Replacing the long-range repulsion in a 12-dot piece of the triangular lattice by a short-range lower bound

The dots, with one orbital each, lie on a triangular grid:

   1
 2   3   4   5   6
   7   8       9
    10  11      12

The 18 nearest-neighbour bonds are 1–2–3–4–5–6, 7–8, 10–11, 1–3, 2–7, 3–7, 3–8, 4–8, 5–9, 6–9, 7–10, 8–10, 8–11 and 9–12. The Hamiltonian is H = −t Σ hᵢⱼ + U Σ nᵢ↑nᵢ↓ + Σ Vᵢⱼnᵢnⱼ, where hᵢⱼ = Σσ (c†ᵢσ cⱼσ + h.c.) hops along a bond. Here t = 1 and U = 20, so energies are in units of t. The last sum has each pair of dots once. At r spacings apart, Vᵢⱼ is 6/r rounded to 0.01.

E₀ is the lowest energy of this finite extended Hubbard model with three electrons. How much of the repulsion can a short-range model keep, while staying below it as an operator?

Bounds are rounded outwards (lower ones down, upper ones up), and the uniform repulsion W is rounded down. Errors come from the printed numbers.

Up to one-body terms the repulsion is ½Σᵢⱼ Vᵢⱼnᵢnⱼ, with Vᵢᵢ = U. Some of its rows are:
dot 1: 20.00, 6.00, 6.00, 3.46, 2.27, 1.66, 3.46, 3.00, 1.73, 2.27, 2.00, 1.38
dot 2: 6.00, 20.00, 6.00, 3.00, 2.00, 1.50, 6.00, 3.46, 1.66, 3.00, 2.27, 1.38
dot 3: 6.00, 6.00, 20.00, 6.00, 3.00, 2.00, 6.00, 6.00, 2.27, 3.46, 3.00, 1.73
dot 4: 3.46, 3.00, 6.00, 20.00, 6.00, 3.00, 3.46, 6.00, 3.46, 3.00, 3.46, 2.27
dot 5: 2.27, 2.00, 3.00, 6.00, 20.00, 6.00, 2.27, 3.46, 6.00, 2.27, 3.00, 3.00
dot 6: 1.66, 1.50, 2.00, 3.00, 6.00, 20.00, 1.66, 2.27, 6.00, 1.73, 2.27, 3.46

Put xᵢ = nᵢ − ρᵢ, with ρ = (0.37, 0.34, 0.23, 0.06, 0.17, 0.37, 0.19, 0.24, 0.32, 0.36, 0.21, 0.14) rounded from the density of H's numerical ground state and adjusted so that Σxᵢ = 0; all eigenvalues below are on such neutral vectors. If V − W is positive semidefinite on them, dropping ½x·(V − W)x can only lower the energy. This is Onsager's argument, and it leaves the repulsion W and a one-body potential. The simpler model's ground state, tried in the full H, also gives an upper bound. A uniform on-site W can be as large as V's least eigenvalue, 11.759, whose charge pattern is (0.18, −0.19, −0.36, 0.46, −0.38, 0.09, 0.48, −0.30, 0.14, −0.21, 0.19, −0.11). With W = 11.75, the dropped term's mean in H's numerical ground state is spread over V's eigenvectors as follows.

eigenvalue v | ⟨x²⟩ along it | ½(v − 11.75)⟨x²⟩
11.759 | 0.1914 | 0.001
12.237 | 0.2317 | 0.056
12.293 | 0.2562 | 0.070
13.095 | 0.2822 | 0.190
13.730 | 0.3066 | 0.304
13.989 | 0.2552 | 0.286
15.920 | 0.2149 | 0.448
16.861 | 0.1946 | 0.497
19.564 | 0.1219 | 0.476
22.820 | 0.0784 | 0.434
29.379 | 0.0156 | 0.138

A small semidefinite program then chooses, for each of three ranges, a W that is positive semidefinite on neutral vectors and makes that mean nearly least, and V − W ⪰ 0 is checked exactly after rounding. The longest-ranged W is not shown. The table has each entry where some W isn't 0.

dot or pair | V | W on-site | W up to one bond
1 | 20.00 | 13.23 | 17.32
2 | 20.00 | 13.30 | 16.80
3 | 20.00 | 12.02 | 15.68
4 | 20.00 | 10.94 | 13.51
5 | 20.00 | 11.39 | 16.02
6 | 20.00 | 14.64 | 17.01
7 | 20.00 | 9.02 | 14.14
8 | 20.00 | 12.09 | 15.24
9 | 20.00 | 12.07 | 15.51
10 | 20.00 | 13.02 | 16.67
11 | 20.00 | 12.89 | 16.05
12 | 20.00 | 14.50 | 15.27
1–2 | 6.00 | 0 | 3.38
1–3 | 6.00 | 0 | 2.75
2–3 | 6.00 | 0 | 2.41
2–7 | 6.00 | 0 | 1.76
3–4 | 6.00 | 0 | 1.72
3–7 | 6.00 | 0 | 1.39
3–8 | 6.00 | 0 | 1.72
4–5 | 6.00 | 0 | 1.30
4–8 | 6.00 | 0 | 1.40
5–6 | 6.00 | 0 | 3.05
5–9 | 6.00 | 0 | 2.36
6–9 | 6.00 | 0 | 2.56
7–8 | 6.00 | 0 | 1.41
7–10 | 6.00 | 0 | 1.84
8–10 | 6.00 | 0 | 2.22
8–11 | 6.00 | 0 | 2.18
9–12 | 6.00 | 0 | 1.69
10–11 | 6.00 | 0 | 3.03

Each interacting model's energy is certified by Cholesky factorization in every spin sector, in about 0.05 s. The best determinant found gives 0.290, which is 0.278 above the last row's upper bound. Errors are measured from that bound, as shares of this correlation energy.

W | largest eigenvalue of V − W | dropped term's mean in H's state | Σ⟨nᵢ↑nᵢ↓⟩ in the simpler model | E₀ ≥ | E₀ ≤ | lower bound's error
none (Hartree) | 29.38 | 15.523 | 0.88 | −21.376 | 19.714 | 7694%
uniform on-site | 17.63 | 2.900 | 0.01 | −3.962 | 2.167 | 1429%
on-site | 16.93 | 1.988 | 0.02 | −2.704 | 1.283 | 977%
up to one bond | 8.38 | 0.520 | 0.01 | −0.553 | 0.074 | 203%
up to two bonds | 5.08 | 0.245 | 0.01 | −0.246 | 0.025 | 93%
all of V | 0.00 | 0.000 | 0.01 | 0.011 | 0.012 | –

A lower bound loses the dropped mean plus whatever the simpler model gains by relaxing: in the row “uniform on-site”, 2.900 + 1.074 = 3.974. Cutting V off in the fluctuations x, while keeping the one-body potential, isn't safe. Taking U alone or U and the bonds' Vᵢⱼ as W leaves least eigenvalues of −8.24 and −8.88 in V − W, and gives energies of about 5.695 and 0.259, both above E₀.